Bounding an observable with 2-RDM conditions: 7 electrons in 7 orbitals of MnS(CO)₃

MnS(CO)₃, tetrahedral at the metal. Bond lengths in Å: C5–O6 1.15. We keep 7 electrons in 7 atom-centred combinations of ROHF/6-31G orbitals of the doublet, and freeze the other 76. They are 1 = sp(C5), 2 = p(C5), 3 = p(O6), 4 = pz(S), 5 = d(Mn), 6 = d′(Mn), 7 = d′′(Mn).

H = Σ h_pq E_pq + ½ Σ (pq|rs)(E_pq E_rs − δ_qr E_ps), where E_pq = a_p†a_q + b_p†b_q, and a and b annihilate up and down electrons. Our bounds are for this finite model, defined by these rounded integrals, with h_pq = h_qp, (pq|rs) = (qp|rs) = (rs|pq) and all others zero. Repulsion integrals under 2 were replaced by their mean field. All energies are in millihartree.
h11 = −2838, h22 = −2493, h33 = −2332, h44 = −1558, h55 = −2080, h66 = −2060, h77 = −2097, h12 = −17, h13 = 7, h15 = −72, h16 = 1, h17 = 156, h23 = −162, h25 = −35, h27 = 9, h35 = 7, h37 = 1, h46 = −58, h57 = 18
(11|11) = 664, (11|22) = 568, (11|33) = 309, (11|44) = 184, (11|55) = 320, (11|66) = 325, (11|77) = 336, (22|22) = 628, (22|33) = 373, (22|44) = 174, (22|55) = 262, (22|66) = 265, (22|77) = 269, (33|33) = 837, (33|44) = 130, (33|55) = 168, (33|66) = 169, (33|77) = 169, (44|44) = 399, (44|55) = 244, (44|66) = 248, (44|77) = 257, (55|55) = 702, (55|66) = 705, (55|77) = 687, (66|66) = 821, (66|77) = 727, (77|77) = 777
(12|12) = 89, (13|13) = 2, (14|14) = 2, (15|15) = 4, (16|16) = 2, (17|17) = 7, (23|23) = 5, (45|45) = 3, (46|46) = 4, (47|47) = 2, (56|56) = 25, (57|57) = 24, (67|67) = 33
(11|12) = −3, (11|15) = 19, (11|17) = −28, (11|23) = −8, (11|27) = −7, (11|57) = −2, (22|12) = 7, (22|15) = 13, (22|17) = −17, (22|25) = −7, (22|27) = −9, (33|12) = −2, (33|15) = 4, (33|17) = −7, (33|23) = −10, (33|25) = −5, (33|27) = −5, (33|35) = 3, (33|37) = 5, (44|12) = 14, (44|13) = −2, (44|17) = 8, (44|23) = −4, (44|25) = −4, (44|27) = 4, (44|35) = 2, (44|37) = −2, (44|57) = −2, (55|15) = −6, (55|17) = 19, (55|23) = −7, (55|25) = −4, (55|27) = −11, (55|35) = 3, (55|37) = 4, (55|46) = −26, (55|57) = −3, (66|12) = 5, (66|17) = 25, (66|23) = −7, (66|25) = −4, (66|27) = −11, (66|35) = 3, (66|37) = 4, (66|46) = −31, (66|57) = −3, (77|15) = −2, (77|17) = 22, (77|23) = −7, (77|25) = −6, (77|27) = −11, (77|35) = 4, (77|37) = 4, (77|46) = −27, (77|57) = −4
(12|13) = −6, (12|15) = 5, (12|27) = −3, (12|57) = −3, (15|17) = −2, (16|67) = 4, (17|46) = −2, (47|67) = −2

We want two-sided bounds on A = d6, the probability that d′(Mn) is doubly occupied, in the lowest doublet. Which conditions matter for it? The variational 2-RDM (two-electron reduced density matrix) lower bound, or bootstrap, is a semidefinite program. Its unknowns are the one- and two-body moments (expectation values), and it minimizes ⟨H⟩ under conditions that the true state meets. The moments that it finds, the minimizer, need not be those of any state. They can be taken real, and averaged over spin rotations. For an open shell, averaging over rotations makes the program smaller but the bound weaker. We start with the sum rules ⟨N⟩ = 7, ⟨E_pq N⟩ = 7⟨E_pq⟩ and ⟨S²⟩ = ¾, and with ⟨O†O⟩ ≥ 0 for every O that removes two electrons (the P condition), adds two (Q) or moves one (G). To bound A, we minimize ⟨A⟩ or ⟨−A⟩ instead, with the ceiling ⟨H⟩ ≤ −10159.86, which is just above the energy of the trial state. At each step we try further conditions, going on to larger ones, up to a limit, if none gains much. We shortlist them by their results, and from that list keep the cheapest that narrows the range at least two thirds as much as the best. Tables also give the gain in the energy bound.

For orbital 1, say, α1 = a1†a1, β1 = b1†b1, α1′ = 1 − α1, n1 = E11, m1 = 2 − n1, q1 = n1 − 1, S1 is its spin, and s1 and d1 project on single and double occupation. A configuration lists the number of electrons in each orbital. We compare with a trial state, here the lowest doublet eigenvector, at −10159.871. Its main configurations, with their weights rounded down, are 2112100 35.9%, 2022100 28.5%, 2111110 9.3%, 2021110 8.5%, 1112101 4.5%, 1022101 3.0%. Numbers are computed in floating point unless they are called proved. Proved bounds are rounded outwards. Unproved energies and gains can be off by 1 in their last digit, as we round them so that they add up. Working uses the printed numbers, an expectation value given without working uses the unrounded moments, and a 0 may be a small number rounded.

The trial state has ⟨A⟩ = 0.00411. Adding λA to H, made Hermitian, would change its energy by λ⟨A⟩ − ½χλ² to second order, with χ = 0.00805 per hartree. So actual states with a small extra energy g can shift ⟨A⟩ by about √(2χg). P, Q and G bound the energy by −10165.397, which is g = 5.537 below the ceiling, and that suggests a range of ±0.00944. Diagonalizing H + λA for all λ shows that actual doublet states within that g shift it by −0.00411 and +0.01785 at most.

Step 1. The range is 0.00000 to 0.02534, a width of 0.02534. We always look at the end that is further from the trial state's value. Here that is the upper end, the minimizer of ⟨−A⟩. We show a few of the moments, rounded, in units of 10⁻⁴. We mostly pick ones that differ a lot from the trial state's, or that A or a test below depends on.
moment | meaning | trial state | minimizer
d6 | d′(Mn) doubly occupied | 41 | 253
n6 | electrons in d′(Mn) | 2264 | 3037
s5 | d(Mn) singly occupied | 9563 | 9127
m4n6 | holes in pz(S) times electrons in d′(Mn) | 2346 | 3163
q5n6 | excess electrons in d(Mn) times electrons in d′(Mn) | −167 | −818
E64 | an electron from pz(S) to d′(Mn) | 6176 | 6514
E64n6 | an electron from pz(S) to d′(Mn), times electrons in d′(Mn) | 421 | 708
Against the trial state, the minimizer changes the terms of H that move no electrons by +10.58. Among the others, it saves most on moving an electron from pz(S) to d′(Mn) (−6.17), then an electron from p(C5) to d(Mn) (−3.42).

In the first two steps we search separately for broken equations ⟨[H, E_pq]⟩ = 0, and may reserve a numbered test for one of them, even if other kinds of test promise more. To find the other numbered tests, we scan thousands of simple inequalities at the minimizer, and pick a few that it breaks, favouring short ones with a large estimated gain.

(1) An eigenstate's energy doesn't change to first order when d′(Mn) is rotated into pz(S), so ⟨[H, E46]⟩ = 0. We write out the commutator's largest terms, with the moments as plain numbers, and add the others last.
⟨[H, E46]⟩ = ⟨168 − 228 E64 − 565 E64n6 − 470 E64n7 − 461 E64q5 − 84 m4 − 91 E64q2 + …⟩ = 168 − 228(0.6514) − 565(0.0708) − 470(0.0655) − 461(−0.0554) − 84(0.2855) − 91(−0.2418) + 5.49 = −22.255, which is impossible.

(2) X = α5 + α6 − α4′ takes integer values, so X(X − 1) ≥ 0.
⟨½X(X − 1)⟩ = ⟨α4′ − α4′α5 − α4′α6 + α5α6⟩ = 1427 − 639 − 1426 + 618 = −20, which is impossible. The trial state gives 0.2.

Erdahl's T1 condition is ⟨O†O + OO†⟩ ≥ 0 for any sum O of products of three annihilators. The three-body terms cancel.
(3) This tests the spins and occupations of pz(S), d(Mn) and d′(Mn) with the T1 operators u = a4b5a6 and v = b4a5a6, writing (u,v) for ⟨u†v + vu†⟩.
(u,u) = ⟨α4β5α6 + α4′β5′α6′⟩ = ⟨α4′ − α4′β5 − α4′α6 + β5α6⟩ = 1427 − 499 − 1426 + 491 = −7, which is already impossible
(v,v) = ⟨β4α5α6 + β4′α5′α6′⟩ = ⟨β4′ − β4′α5 − β4′α6 + α5α6⟩ = 1427 − 499 − 155 + 618 = 1391
(u,v) = ⟨−a4†b5†b4a5⟩ = −140
For O = 10u + v, (O,O) = 100(−7) + 1391 + 20(−140) = −2109, which is impossible. The trial state gives 171.

T2 is like T1, but for products of a creator followed by two annihilators. Three sets in braces give the orbitals for each of O's three factors. Doublet or quartet limits O to that spin. A triangle inequality says that the probabilities of an occupation pattern on three spin orbitals and of its opposite have a nonnegative sum. The Brillouin conditions are ⟨[H, E_pq]⟩ = 0, which holds in any eigenstate.
A condition's cost is its number of Lagrange multipliers: one for an equation or inequality, and r(r + 1)/2 for each spin block with r rows, which makes 3724 for P, Q and G.
To search for good orbitals for a type of condition, we estimate the gains of many choices for the end that we look at, solve with up to three of the most promising, and list the best for that end. Other candidates may just take the orbitals of a numbered test. In all we solve with 11 conditions, and list 8.
condition | cost | energy gain | least ⟨A⟩ | greatest ⟨A⟩ | width
(1) alone | 1 | 0.000 | 0.00001 | 0.02390 | 0.02389
(3) with any coefficients | 3 | 0.000 | 0.00000 | 0.02468 | 0.02468
Brillouin conditions | 21 | 0.000 | 0.00001 | 0.02384 | 0.02383
(2) for every choice of orbitals | 35 | 0.004 | 0.00000 | 0.02483 | 0.02483
quartet T2 on {1,4,5,6,7}†{1,6,7}{4,6,7} | 465 | 0.021 | 0.00000 | 0.02469 | 0.02469
T1 on {2,3}{1,3,5}{1,2,5,7} | 480 | 0.625 | 0.00000 | 0.02275 | 0.02275
doublet T1 on {2,3,7}{1,2,3,7}{2,3,5,7} | 528 | 0.786 | 0.00000 | 0.02251 | 0.02251
all triangle inequalities | 728 | 0.014 | 0.00000 | 0.02479 | 0.02479
The Brillouin conditions close 0% of the energy gap, and 6% of the range. We keep T1 on {2,3}{1,3,5}{1,2,5,7}.

Step 2. We look at the upper end, the minimizer of ⟨−A⟩.
moment | meaning | trial state | minimizer
d6 | d′(Mn) doubly occupied | 41 | 227
n6 | electrons in d′(Mn) | 2264 | 2977
S4·S6 | spin correlation of pz(S) and d′(Mn) | −1627 | −1896
S5·S6 | spin correlation of d(Mn) and d′(Mn) | 112 | 186
E64 | an electron from pz(S) to d′(Mn) | 6176 | 6507

(4) Let T = S4 + S6, the spin of pz(S) and d′(Mn), and R = S − T. They must couple to spin ½, so T·S = ½(S² + T² − R²) is 0 if T² = 0, and otherwise has these ranges: T² = ¾, −¼ to ¾; T² = 2, −½ to 1. So T² − T·S ≥ 0.
⟨T·R⟩ = ⟨S1·S4 + S2·S4 + S3·S4 + S4·S5 + S4·S7 + S1·S6 + S2·S6 + S3·S6 + S5·S6 + S6·S7⟩ = 13 + 34 + 16 + (−202) + 1 + (−5) + (−8) + 11 + 186 + 5 = 51
With T·S = T² + T·R, ⟨T² − T·S⟩ = ⟨−T·R⟩ = −51, which is impossible. The trial state gives 9.5.

(5) This tests the amplitude for moving an electron from pz(S) to d′(Mn) with the T2 operators u = b6†a4a6, v = b4†a4a6 and w = b5†a4a5.
(u,u) = ⟨α4α6β6′ + α4′α6′β6⟩ = ⟨α6 − α4′α6 + α4′β6 − α6β6⟩ = 1488 − 1406 + 141 − 227 = −4, which is already impossible
(v,v) = ⟨α4β4′α6 + α4′β4α6′⟩ = ⟨α4′ − α4′β4′ − α4′α6 + β4′α6⟩ = 1416 − 83 − 1406 + 141 = 68
(w,w) = ⟨α4α5β5′ + α4′α5′β5⟩ = ⟨α5 − α4′α5 + α4′β5 − α5β5⟩ = 4676 − 639 + 505 − 84 = 4458
(u,v) = ⟨b6†b4α4′ − b6†b4α6⟩ = 318 − 348 = −30
(u,w) = ⟨−a5†b6†b5a6⟩ = 124
(v,w) = ⟨−a6†b5†b4a5⟩ = 156
For O = 19u + 8v − w, (O,O) = 361(−4) + 64(68) + 4458 + 304(−30) − 38(124) − 16(156) = −8962, which is impossible. The trial state gives 2961.

Braces limit O to some orbitals. We can ask that a few orbitals have a positive reduced density matrix, with only the electron numbers and spins that the other orbitals can complete. Its higher moments are new unknowns, shared with any other condition on those orbitals.
We solve with 25 conditions, and list 10. From a long list like this one we also drop some at random, but never the best of all for that end.
condition | cost | energy gain | least ⟨A⟩ | greatest ⟨A⟩ | width
(4) alone | 1 | 0.075 | 0.00000 | 0.02207 | 0.02207
(5) alone | 1 | 0.000 | 0.00000 | 0.02233 | 0.02233
(4) for every choice of orbitals | 21 | 0.075 | 0.00000 | 0.02199 | 0.02199
Brillouin conditions | 21 | 0.001 | 0.00004 | 0.02129 | 0.02125
T2 on {1,2,3}†{7}{1,2,5} | 216 | 0.226 | 0.00000 | 0.02210 | 0.02210
T1 on {4,5,6,7} | 220 | 0.016 | 0.00000 | 0.02236 | 0.02236
quartet T2 on {1,2,4,5,6,7}†{1,6,7}{4,6,7} | 666 | 0.058 | 0.00000 | 0.02236 | 0.02236
T1 on {1,2,3,5,7} | 875 | 0.336 | 0.00000 | 0.02183 | 0.02183
density matrix of {1,2,5,7} | 943 | 1.324 | 0.00000 | 0.01888 | 0.01888
quartet T2 on {1,3,7}†{1,3,4,5,6,7}{2,3,4,5,6,7} | 2016 | 0.970 | 0.00000 | 0.02035 | 0.02035
We keep the density matrix of {1,2,5,7}.

Step 3. We look at the upper end, the minimizer of ⟨−A⟩. The unit is now 10⁻⁵.
moment | meaning | trial state | minimizer
d6 | d′(Mn) doubly occupied | 411 | 1888
n6 | electrons in d′(Mn) | 22642 | 28774
m4n6 | holes in pz(S) times electrons in d′(Mn) | 23461 | 30000
S4·S6 | spin correlation of pz(S) and d′(Mn) | −16270 | −18794
E64 | an electron from pz(S) to d′(Mn) | 61759 | 64990

(6) This tests the amplitude for moving an electron from pz(S) to d′(Mn) with the T2 operators u = b6†a4a6 and v = b4†a4a6.
(u,u) = ⟨α4α6β6′ + α4′α6′β6⟩ = ⟨α6 − α4′α6 + α4′β6 − α6β6⟩ = 14387 − 13765 + 1235 − 1888 = −31, which is already impossible
(v,v) = ⟨α4β4′α6 + α4′β4α6′⟩ = ⟨α4′ − α4′β4′ − α4′α6 + β4′α6⟩ = 13790 − 789 − 13765 + 1235 = 471
(u,v) = ⟨b6†b4α4′ − b6†b4α6⟩ = 3076 − 3282 = −206
For O = 2u + v, (O,O) = 4(−31) + 471 + 4(−206) = −477, which is impossible. The trial state gives 317.

(7) X = α6 + β7 − α4′ takes integer values, so X(X − 1) ≥ 0.
⟨½X(X − 1)⟩ = ⟨α4′ − α4′α6 − α4′β7 + α6β7⟩ = 13790 − 13765 − 610 + 537 = −48, which is impossible. The trial state gives 32.

We solve with 25 conditions, and list 10.
condition | cost | energy gain | least ⟨A⟩ | greatest ⟨A⟩ | width
(7) alone | 1 | 0.004 | 0.00000 | 0.01885 | 0.01885
Brillouin conditions | 21 | 0.004 | 0.00020 | 0.01760 | 0.01740
(6) for every choice of orbitals | 42 | 0.000 | 0.00000 | 0.01871 | 0.01871
density matrix of {4,6,7} | 105 | 0.023 | 0.00000 | 0.01864 | 0.01864
quartet T2 on {2,4,5,6}†{2,4,5,6}{3,4,5,6} | 820 | 0.011 | 0.00000 | 0.01820 | 0.01820
density matrix of {4,5,6,7} | 943 | 0.553 | 0.00007 | 0.01618 | 0.01611
density matrices of {2,4,5,6} and {4,5,6,7} | 1886 | 0.721 | 0.00012 | 0.01577 | 0.01565
quartet T2 on {2,3,5,6,7}†{1,3,4,5,6,7}{2,3,4,5,6,7} | 5565 | 0.201 | 0.00000 | 0.01781 | 0.01781
all of T1 | 6958 | 0.289 | 0.00000 | 0.01724 | 0.01724
T2 on {1,2,3,4,5,6,7}†{2,3,4,5,6}{2,3,4,5,6} | 17885 | 0.634 | 0.00006 | 0.01646 | 0.01640
We keep the density matrix of {4,5,6,7}.

Step 4. We look at the upper end, the minimizer of ⟨−A⟩. The unit is now 10⁻⁴.
moment | meaning | trial state | minimizer
d6 | d′(Mn) doubly occupied | 41 | 162
n6 | electrons in d′(Mn) | 2264 | 2787
q3q5 | excess electrons in p(O6) times excess electrons in d(Mn) | −224 | −305
S2·S5 | spin correlation of p(C5) and d(Mn) | −154 | −343
E64 | an electron from pz(S) to d′(Mn) | 6176 | 6490

(8) X = α2 + α3 + α5 + α7 − α1′ − 1 takes integer values, so X(X − 1) ≥ 0.
⟨½X(X − 1)⟩ = ⟨1 + 2 α1′ − α2 − α3 − α5 − α7 − α1′α2 − α1′α3 − α1′α5 − α1′α7 + α2α3 + α2α5 + α2α7 + α3α5 + α3α7 + α5α7⟩ = 10000 + 2(640) − 3217 − 7056 − 4747 − 569 − 258 − 458 − 312 − 564 + 282 + 1321 + 206 + 3422 + 402 + 256 = −12, which is impossible. The trial state gives 0.1.

T2′ extends T2 by letting each of its two squares add its own single annihilators, on any of the same orbitals, to O.
We solve with 19 conditions, and list 10.
condition | cost | energy gain | least ⟨A⟩ | greatest ⟨A⟩ | width
(8) alone | 1 | 0.097 | 0.00009 | 0.01599 | 0.01590
Brillouin conditions | 21 | 0.009 | 0.00090 | 0.01457 | 0.01367
density matrices of {1,2,3}, {1,2,4}, {1,2,6} and {2,3,5} | 420 | 0.212 | 0.00011 | 0.01544 | 0.01533
quartet T1 | 630 | 0.008 | 0.00007 | 0.01615 | 0.01608
quartet T2 on {1,2,3,5,7} | 1275 | 0.236 | 0.00011 | 0.01526 | 0.01515
T1 on {1,2,3,4,5,7} | 2695 | 0.062 | 0.00008 | 0.01599 | 0.01591
T2′ on {1,2,3,5} | 2928 | 0.309 | 0.00013 | 0.01518 | 0.01505
T2′ on {2,3,4,5}†{2,3}{1,2,3,5,6} | 3332 | 0.271 | 0.00012 | 0.01519 | 0.01507
all of T1 | 6958 | 0.203 | 0.00011 | 0.01570 | 0.01559
T2 on {2,3,4,5,7}†{1,2,3}{1,2,5,6,7} | 10345 | 0.364 | 0.00014 | 0.01479 | 0.01465
The Brillouin conditions close under 1% of the energy gap, but 15% of the range. We keep the Brillouin conditions.

Step 5. We look at the upper end, the minimizer of ⟨−A⟩.
moment | meaning | trial state | minimizer
d6 | d′(Mn) doubly occupied | 41 | 146
S2·S5 | spin correlation of p(C5) and d(Mn) | −154 | −343
S3·S5 | spin correlation of p(O6) and d(Mn) | 148 | 289
E52 | an electron from p(C5) to d(Mn) | 1677 | 1874
E71 | an electron from sp(C5) to d′′(Mn) | −4445 | −4488

We solve with 17 conditions, and list 10.
condition | cost | energy gain | least ⟨A⟩ | greatest ⟨A⟩ | width
density matrix of {2,3,5} | 105 | 0.215 | 0.00095 | 0.01385 | 0.01290
density matrices of {1,2,3}, {1,2,4}, {1,2,6} and {2,3,5} | 420 | 0.217 | 0.00096 | 0.01385 | 0.01289
all triangle inequalities | 728 | 0.001 | 0.00090 | 0.01457 | 0.01367
quartet T2 on {1,2,3,7}†{1,3,5,6,7}{2,3,5,6,7} | 1830 | 0.074 | 0.00092 | 0.01414 | 0.01322
T2 on {2,3,4,5,6}†{2,3}{2,3,5,6} | 2155 | 0.170 | 0.00095 | 0.01400 | 0.01305
T2 on {1,2,3,5} | 2380 | 0.165 | 0.00095 | 0.01410 | 0.01315
quartet T2 on {1,2,3,5,7}†{1,3,4,5,6,7}{2,3,4,5,6,7} | 5565 | 0.252 | 0.00101 | 0.01365 | 0.01264
all of T1 | 6958 | 0.197 | 0.00100 | 0.01418 | 0.01318
T2 on {1,2,3,5,7} | 9150 | 0.426 | 0.00102 | 0.01320 | 0.01218
T2′ on {1,2,3,4,5,6}†{2,3,4,5,6}{2,3,4,5,6} | 15033 | 0.599 | 0.00123 | 0.01256 | 0.01133
We keep T2′ on {1,2,3,4,5,6}†{2,3,4,5,6}{2,3,4,5,6}.

Step 6. We look at the upper end, the minimizer of ⟨−A⟩.
moment | meaning | trial state | minimizer
d6 | d′(Mn) doubly occupied | 41 | 126
q5 | excess electrons in d(Mn) | −309 | −474
s5 | d(Mn) singly occupied | 9563 | 9384
E52 | an electron from p(C5) to d(Mn) | 1677 | 1778
E71 | an electron from sp(C5) to d′′(Mn) | −4445 | −4501

The stability condition is ⟨[O†, [H, O]]⟩ ≥ 0 for every combination O of the E_pq, which keeps N and S and so can't lower the energy.
We solve with 10 conditions, and list 7.
condition | cost | energy gain | least ⟨A⟩ | greatest ⟨A⟩ | width
density matrices of {1,2,3}, {1,2,4}, {1,2,6} and {1,3,4} | 420 | 0.002 | 0.00123 | 0.01255 | 0.01132
all triangle inequalities | 728 | 0.000 | 0.00123 | 0.01256 | 0.01133
T1 on {1,3,7}{1,2,3,5}{2,3,5,7} | 796 | 0.051 | 0.00125 | 0.01244 | 0.01119
density matrix of {1,2,3,5} | 943 | 0.478 | 0.00146 | 0.01126 | 0.00980
stability condition | 1225 | 0.000 | 0.00123 | 0.01256 | 0.01133
all of T1 | 6958 | 0.082 | 0.00126 | 0.01230 | 0.01104
T2 on {1,2,3,5,7}†{1,2,3,7}{1,2,3,5,7} | 8535 | 0.218 | 0.00132 | 0.01201 | 0.01069
We keep the density matrix of {1,2,3,5}.

For comparison, we add whole conditions to P, Q and G in place of ours.
condition | cost | energy gap | width | width with the Brillouin conditions too
all of T1 | 6958 | 4.309 | 0.02029 | 0.01876
all of T2′ | 74781 | 0.505 | 0.00615 | 0.00467

For the member of the multiplet with Sz = S, which S₊ annihilates, instead of the average over rotations, P, Q and G alone would cost 10675 and leave an energy gap of 3.070.

For the conditions that we kept, the Lagrange multipliers write A and −A as constants plus terms with nonnegative expectation values (sum-of-squares certificates, too long to print). Rounding them and the trial state, checking in exact arithmetic and rounding the result outwards proves 0.00146 ≤ ⟨A⟩ ≤ 0.01126.